A stack of three layers of electrons and holes

Fermions with the Coulomb interaction fill parallel planes, each with density 1/(πr_s²) and a neutralizing background in that plane, with no tunnelling. In Hartree units, we bound the ground-state energy per particle, ε, for d = 0.8, 2 and 4.

Layer | Height z | Charge | r_s | Flavours | Principal masses
1 | 0 | −1 | 3 | 1 | 1, 9
2 | d | −1 | 3 | 6 | 1
3 | 2d | 1 | 4 | 2 | 0.5, 4.5

Bounds on ε are rounded outwards (lower ones down, upper ones up). Gaps and the trial's gain come from the printed numbers.

A layer with ν flavours has kinetic energy at least t = 1/(ν m r_s²), and its Fermi sea has the exchange energy −8/(3π√ν r_s), with m the masses' geometric mean and exchange reduced by the ellipse. From above, each layer is independently a sea, a polarized sea or a crystal (a polarized determinant of Gaussians on a triangular lattice). Let x be its share of the particles.

Layer | Share x | t | Exchange | Best state | Kinetic | Potential
1 | 16/41 | 0.03704 | −0.263 | crystal | 0.0777 | −0.3056
2 | 16/41 | 0.01852 | −0.116 | polarized | 0.1111 | −0.2829
3 | 9/41 | 0.02083 | −0.139 | polarized | 0.0417 | −0.1972
So Σxt = 0.0263 and ε ≤ −0.190.

From below (Onsager, Lieb–Narnhofer), smear each charge of layer i, and its background, over a ball of radius Rᵢ, and let zᵢⱼ be the layers' distances. By Newton's theorem that can only lower repulsion, and leaves attraction alone if Rᵢ + Rⱼ ≤ zᵢⱼ. The smeared energy is positive, once the self-energies 3x/(5R) are added. A sheet's potential is −2πn|z|, so unsmearing the backgrounds costs xᵢ⟨|zᵢⱼ + h − h′| − zᵢⱼ⟩/r_s,j² for each ordered pair of layers, h and h′ being heights in their balls. Within a layer that's 18xR/(35r_s²). For hollow shells 3/5 and 18/35 become 1/2 and 2/3.

d = 0.8 | 1 | 2 | 3
R | 1.27 | 0.47 | 0.33
R/r_s | 0.42 | 0.16 | 0.083
self-energy | 0.1844 | 0.4982 | 0.3991
own background | 0.0283 | 0.0105 | 0.0023
Opposite charges about touch for 1–3 (1.27 + 0.33 ≤ 1.6) and 2–3 (0.47 + 0.33 ≤ 0.8). The overlap 1–2 (1.27 + 0.47 > 0.8) costs 0.0039. So ε ≥ 0.0263 − 1.0817 − 0.0411 − 0.0039, which certifies −1.101.

d = 2 | 1 | 2 | 3
R | 2.75 | 1.12 | 0.88
R/r_s | 0.92 | 0.37 | 0.22
self-energy | 0.0851 | 0.2091 | 0.1497
own background | 0.0613 | 0.0250 | 0.0062
Opposite charges about touch for 2–3 (1.12 + 0.88 ≤ 2). The overlap 1–2 (2.75 + 1.12 > 2) costs 0.0050. So ε ≥ 0.0263 − 0.4439 − 0.0925 − 0.0050, which certifies −0.516.

d = 4 | 1 | 2 | 3
R | 3.19 | 2.11 | 1.89
R/r_s | 1.1 | 0.70 | 0.47
self-energy | 0.0734 | 0.1110 | 0.0697
own background | 0.0711 | 0.0471 | 0.0133
Opposite charges about touch for 2–3 (2.11 + 1.89 ≤ 4). The overlap 1–2 (3.19 + 2.11 > 4) costs 0.0002. So ε ≥ 0.0263 − 0.2541 − 0.1315 − 0.0002, which certifies −0.360.

ε ≥ | d = 0.8 | d = 2 | d = 4
equal shells | −1.251 (R = 0.4) | −0.541 (R = 1) | −0.358 (R = 2)
unequal shells | −0.939 | −0.472 | −0.353
unequal balls | −1.101 | −0.516 | −0.360
best gap/0.216, the trial's gain over Σxt | 347% | 131% | 75%